⁸Li in the p3/2–p1/2 shell model with a Gaussian force, spin 3

⁸Li is modelled as one proton and three neutrons outside an inert ⁴He core, in the finite basis of the orbits 0p3/2 and 0p1/2 at ε = 0 and 3 MeV. They interact only through the force v exp(−r₁₂²/(0.8 b)²), for oscillator orbitals of length b, with v = −48, −32, 16 and 80 MeV in triplet-even, singlet-even, triplet-odd and singlet-odd states. Bound E, the lowest of the 5 levels with spin I = 3.

Bounds are rounded outwards (lower ones down, upper ones up). Gaps come from the printed numbers.

Diagonal elements of the interaction V, in MeV:
p3/2–p3/2, J = 0…3: −2.29, −0.98, −0.37, −3.03
p3/2–p1/2, J = 1, 2: −3.31, −3.03 (T = 0) and 0.46, −1.19 (T = 1)
p1/2–p1/2, J = 0, 1: −0.91, −1.94
Between J = 0 pairs in p3/2, p1/2, V ≈ [−2.29, −1.95; −1.95, −0.91].

Average over all determinants of protons (p3/2)¹, neutrons (p3/2)³. Pair counts times means of the unrounded V, isospin 0 then 1, are 1.875·(−2.416) + 4.125·(−0.686) for p3/2–p3/2. With Σε = 0, this centroid, taken without regard to spin, is −7.36.

H is the sum over 6 pairs of V + (ε₁ + ε₂)/3, whose lowest eigenvalues, with their (J, T), are at least −4.871 (1, 0), −3.179 (0, 1), −3.034 (3, 0) and −2.034 (2, 0). So E ≥ 6·(−4.871) ≥ −29.23. By Yang's bound one pair state holds at most 4·10/(2·12) = 5/3 pairs, so filling the multiplets gives E ≥ 5·(−4.871) + 1·(−3.179) ≥ −27.54.

Minimizing ⟨H⟩ over two-body density matrices that obey necessary conditions gives a lower bound. Coupled to good angular momentum, the matrix has 15 entries, with ⟨I²⟩ = 12 (which fixes the spin only on average) and ⟨T²⟩ ≥ 2. D, Q and G require ⟨O†O⟩ ≥ 0 for O = aa, a†a† and a†a, and T1 and T2 require ⟨O†O + OO†⟩ ≥ 0 for a†a†a† and a†a†a, in blocks labelled by the rank and isospin of O. Where a row's optimum clearly violates a block not yet imposed, one is named. The last row gives up isospin averaging, to fix exactly Z = 1 valence proton.
conditions | blocks, largest size | E ≥ | gap | violated eigenvalue | time
D | 6, 3 | −14.707 | 101% | G(1, 0): −0.27 | 20 ms
DQ | 12, 3 | −14.707 | 101% | G(1, 0): −0.27 | 20 ms
DG | 14, 4 | −11.346 | 40% | T2(1/2, 1/2): −0.079 | 30 ms
DQG | 20, 4 | −11.346 | 40% | T2(1/2, 1/2): −0.079 | 30 ms
+T1 | 27, 5 | −10.953 | 33% | T2(1/2, 1/2): −0.081 | 40 ms
+T2 | 36, 17 | −10.675 | 28% | – | 80 ms
+sharp Z | 40, 33 | −9.183 | 0.91% | – | 0.2 s
From above, diagonalization (6 states, 20 ms) gives −9.133. So −9.183 ≤ E ≤ −9.133 MeV, with the lower bound from the +sharp Z row, whose own certificate isn't printed. Gaps to that upper bound are shares of 5.50 MeV, the depth of V's lowest eigenvalue.

In the trial state, the DQG certificate's squares make up its gap of 2.213 MeV (G 52%, D 48%). Of its 8 G blocks, this matters most. Listed, from unrounded values, are the lowest eigenvalue at the DQ optimum, the MeV lost if the block is dropped, its squares' value in the trial state, and the main transitions in its leading square.
block | eigenvalue | loss | value | transitions
(1, 0) | −0.27 | 2.5 | 1.15 | 72% p1/2→p3/2, 12% p3/2→p3/2, 9% p1/2→p1/2

The orbits' occupations (uncertified), and the number of pairs in the fullest J = 0 isotriplet:
optimum | p3/2 | p1/2 | pairs
DQ | 3.27 | 0.73 | 1.73
DQG | 3.65 | 0.35 | 0.58
+T1 | 3.36 | 0.64 | 0.53
+T2 | 3.41 | 0.59 | 0.48
diagonalization | 3.68 | 0.32 | 0.46

The lowest level of each of these spins, with the same H, has these two lower bounds and upper bound:
I | DQG | +T2, proton number fixed exactly | E ≤
0 | −14.57 | −9.57 | −7.33
1 | −14.29 | −10.79 | −9.70
2 | −13.15 | −10.64 | −10.47
3 | −11.35 | −9.19 | −9.13
4 | −7.91 | −6.19 | −6.18
These figures can't order I = 1 against I = 2. Above the I = 2 level, I = 3 lies at 1.28 to 1.51, I = 0 lies at 0.90 to 3.31 and I = 4 lies at 4.28 to 4.46 MeV.